Ground state of 6 logarithmic charges on the half-line x > −1 beside 2 fixed charges

6 classical unit charges move on the half-line x > −1, with the pair energy −ln|x − x′|. Each also has the energy U(x) = x − 2 ln|x + 1| − 5 ln|x|, from a uniform field, a charge 2 fixed at −1 and a charge 5 fixed at 0. Find the lowest energy E₀, and how many charges lie on each side of 0.

Bounds, including the cost of any other n, are rounded outwards (lower ones down, upper ones up). Gaps come from the printed bounds.

With the order fixed, and the number n of charges left of 0, every term is convex, so the energy lies above its tangent plane and a stationary point is that sector's minimum. Following Stieltjes, let y = Π(x − x_i). The force on x_i from the other mobile charges is y″/(2y′), and must equal U′ = 1 − 2/(x + 1) − 5/x. So (x² + x)y″ + (−2x² + 12x + 10)y′ vanishes at all 6 zeros of y, and is a multiple of y. The leading power fixes the factor as −12x + λ, with λ still free.

Moving −12xy to the left leaves a tridiagonal eigenvalue problem for λ:
1 ↦ 12x
x ↦ 10x² + 12x + 10
x² ↦ 8x³ + 26x² + 22x
x³ ↦ 6x⁴ + 42x³ + 36x²
x⁴ ↦ 4x⁵ + 60x⁴ + 52x³
x⁵ ↦ 2x⁶ + 80x⁵ + 70x⁴
x⁶ ↦ 102x⁶ + 90x⁵
The leading minors of λ minus this matrix, by the three-term recursion, are
λ
λ² − 12λ − 120
λ³ − 38λ² − 28λ + 3120
λ⁴ − 80λ³ + 1280λ² + 7752λ − 96480
λ⁵ − 140λ⁴ + 5768λ³ − 57192λ² − 552864λ + 4815360
λ⁶ − 220λ⁵ + 16688λ⁴ − 496232λ³ + 3664096λ² + 46873920λ − 358214400
λ⁷ − 322λ⁶ + 38948λ⁵ − 2173208λ⁴ + 53241520λ³ − 316569312λ² − 5039838720λ + 35671104000

The last has 7 real roots. Each gives a y with a different n, as isolating its zeros in interval arithmetic shows, so every sector is covered. Σx and E use the unrounded zeros.
λ | Σx | zeros | n | E, at least
−8.993 | 55.496 | 3.102, 4.979, 7.158, 9.777, 13.039, 17.441 | 0 | −58.640752
6.66 | 47.67 | −0.756, 4.051, 6.34, 9.01, 12.302, 16.724 | 1 | −52.8689
23.75 | 39.125 | −0.832, −0.61, 5.236, 8.05, 11.409, 15.872 | 2 | −42.4876
42.492 | 29.754 | −0.873, −0.71, −0.498, 6.732, 10.276, 14.828 | 3 | −27.4642
63.014 | 19.493 | −0.9, −0.771, −0.606, −0.411, 8.694, 13.487 | 4 | −7.6364
85.395 | 8.302 | −0.918, −0.813, −0.678, −0.52, −0.344, 11.575 | 5 | 17.2433
109.681 | −3.841 | −0.932, −0.843, −0.73, −0.596, −0.448, −0.292 | 6 | 47.5310
Each sector attains its E, so −58.640752 ≤ E₀ ≤ −58.640751, with n = 0. Any other n costs at least 5.7 more. For n = 0, y ≈ x⁶ − 55.50x⁵ + 1212x⁴ − 13291x³ + 76840x² − 221000x + 245800.

Cluster bounds, for comparison. Averaging over all subsets of m charges, E is 30/(m(m − 1)) times the mean energy of a subset in the weaker field tU, with t = (m − 1)/5. The same equation gives a subset's minimum. The last column is the gap per pair, relative to the unit coupling.
m | t | best positions | minimum | factor | lower bound | gap
2 | 1/5 | 4.379, 14.117 | −4.46036 | 15 | −66.906 | 55%
3 | 2/5 | 3.759, 8.396, 15.591 | −12.56441 | 5 | −62.823 | 28%
4 | 3/5 | 3.441, 6.514, 10.598, 16.443 | −24.31812 | 5/2 | −60.796 | 14%
5 | 4/5 | 3.241, 5.561, 8.402, 12.024, 17.018 | −39.68472 | 3/2 | −59.528 | 5.9%